Charge transfer with four strictly correlated electrons on 8 sites of a square lattice

A finite lattice model has four electrons, at most one per site. The sites are A (1,0), B (0,1), C (1,1), D (2,1), E (3,1), F (1,2), G (2,2), H (3,2):

    A
  B C D E
    F G H

The Coulomb pair energy 60/r is rounded to w = 60, 42, 30, 27, 21, 20, 19 at squared distances r² = 1, 2, 4, 5, 8, 9, 10. For 0 ≤ x ≤ 0.8 the mean occupations are ρ = A 1 − x, B 0.4, C 0.5, D 0.4, E 0.2 + x, F 0.2 + x, G 0.3, H 1 − x. A plan is a mixture of configurations (lists of occupied sites) with these means, and V(x) is the least mean repulsion of any plan.

The pair energies are
   B  C  D  E  F  G  H
A 42 60 42 27 30 27 21
B    60 30 20 42 27 19
C       60 30 60 42 27
D          60 42 60 42
E             27 42 60
F                60 30
G                   60

Lower bounds. For a potential u on the sites, let c be the least of repulsion minus summed u over the 70 configurations. Averaging over a plan gives V(x) ≥ c + Σ u_i ρ_i(x), a line of slope u_E + u_F − u_A − u_H. Each u below is optimal at the stated x, and a configuration that attains c is in brackets.
1. At x = 0, u = (9, 0, 44, 23, 8, 11, 20, 17) has c = 196 − 49 = 147 (ABDH) and Σuρ = 67 − 7x, so V ≥ 214 − 7x.
2. At x = 0.8, u = (2, 0, 50, 39, 18, 40, 29, 2) has c = 234 − 110 = 124 (ACEF) and Σuρ = 64.9 + 54x, so V ≥ 188.9 + 54x.
3. Lines 1 and 2 cross at x ≈ 0.41, where u = (7, 0, 46, 40, 28, 18, 12, 7) has c = 188 − 53 = 135 (ABEF) and Σuρ = 65.8 + 32x, so V ≥ 200.8 + 32x.
4. Lines 1 and 3 cross at x ≈ 0.34, where u = (7, 0, 44, 23, 11, 16, 12, 7) has c = 188 − 34 = 154 (ABEF) and Σuρ = 54.2 + 13x, so V ≥ 208.2 + 13x.
5. Lines 2 and 3 cross at x ≈ 0.54, where u = (7, 0, 46, 40, 28, 31, 25, 7) has c = 188 − 66 = 122 (ABEF) and Σuρ = 72.3 + 45x, so V ≥ 194.3 + 45x.
6. Lines 1 and 4 cross at x = 0.29, where u = (7, 0, 44, 23, 6, 11, 20, 15) has c = 196 − 45 = 151 (ABDH) and Σuρ = 62.6 − 5x, so V ≥ 213.6 − 5x.
7. Lines 3 and 4 cross at x ≈ 0.39, where u = (7, 0, 46, 25, 13, 18, 12, 7) has c = 188 − 38 = 150 (ABEF) and Σuρ = 56.8 + 17x, so V ≥ 206.8 + 17x.

Upper bounds. At both ends, and wherever the highest line changes, a plan attains it:
x = 0: 0.3 ABDH + 0.3 ACGH + 0.2 ACEH + 0.1 ABFH + 0.1 ADFH costs 0.3·196 + 0.3·237 + 0.2·225 + 0.1·184 + 0.1·207 = 214.
Lines 1 and 6, x = 0.4/2 = 0.2: 0.3 ADFH + 0.2 ACEG + 0.2 BCEH + 0.1 ABDH + 0.1 ABFH + 0.1 ACGH costs 0.3·207 + 0.2·228 + 0.2·216 + 0.1·196 + 0.1·184 + 0.1·237 = 212.6.
Lines 6 and 4, x = 5.4/18 = 0.3: 0.4 ADFH + 0.2 ACEG + 0.2 BCEH + 0.1 ABFH + 0.1 BCEG costs 0.4·207 + 0.2·228 + 0.2·216 + 0.1·184 + 0.1·221 = 212.1.
Lines 4 and 7, x = 1.4/4 = 0.35: 0.4 ADFH + 0.2 BCEG + 0.15 BCEH + 0.1 ACEG + 0.05 ABEF + 0.05 ACFH + 0.05 AEFH costs 0.4·207 + 0.2·221 + 0.15·216 + 0.1·228 + 0.05·188 + 0.05·228 + 0.05·195 = 212.75.
Lines 7 and 3, x = 6/15 = 0.4: 0.4 ADFH + 0.3 BCEG + 0.1 ACEF + 0.1 AEFH + 0.1 BCEH costs 0.4·207 + 0.3·221 + 0.1·234 + 0.1·195 + 0.1·216 = 213.6.
Lines 3 and 5, x = 6.5/13 = 0.5: 0.3 ADFH + 0.3 BCEG + 0.1 ACEF + 0.1 AEFH + 0.1 BDEF + 0.1 CEFH costs 0.3·207 + 0.3·221 + 0.1·234 + 0.1·195 + 0.1·221 + 0.1·234 = 216.8.
Lines 5 and 2, x = 5.4/9 = 0.6: 0.2 ADFH + 0.2 BCEG + 0.2 BDEF + 0.2 CEFH + 0.1 ACEF + 0.1 AEFG costs 0.2·207 + 0.2·221 + 0.2·221 + 0.2·234 + 0.1·234 + 0.1·213 = 221.3.
x = 0.8: 0.4 BDEF + 0.2 CEFG + 0.2 CEFH + 0.1 ACEF + 0.1 AEFG costs 0.4·221 + 0.2·261 + 0.2·234 + 0.1·234 + 0.1·213 = 232.1.
Mixing neighbouring plans attains it in between, so V is exact throughout. Its greatest sag below its end-to-end chord is 9.45, and relative to that the largest gap was 30% with 2 lines, 10% with 3, 5.6% with 4, 1.9% with 5 and 1.7% with 6.

At a kink two potentials are optimal, so their difference stops a combination of counts n from fluctuating:
x | slope | in every optimal plan
0.2 | −7 → −5 | n(AEH) = 2
0.3 | −5 → 13 | 5n(EF) − 8n(GH) = −3
0.35 | 13 → 17 | n(CDEF) = 2
0.4 | 17 → 32 | n(DE) = 1
0.5 | 32 → 45 | n(FG) = 1
0.6 | 45 → 54 | 14n(F) + 9n(CG) + 5n(B) + 4n(D) − 5n(E) = 18, and also n(ABEH) = 2
For any bias b between −5 and 13, V(x) − bx is least at x = 0.3.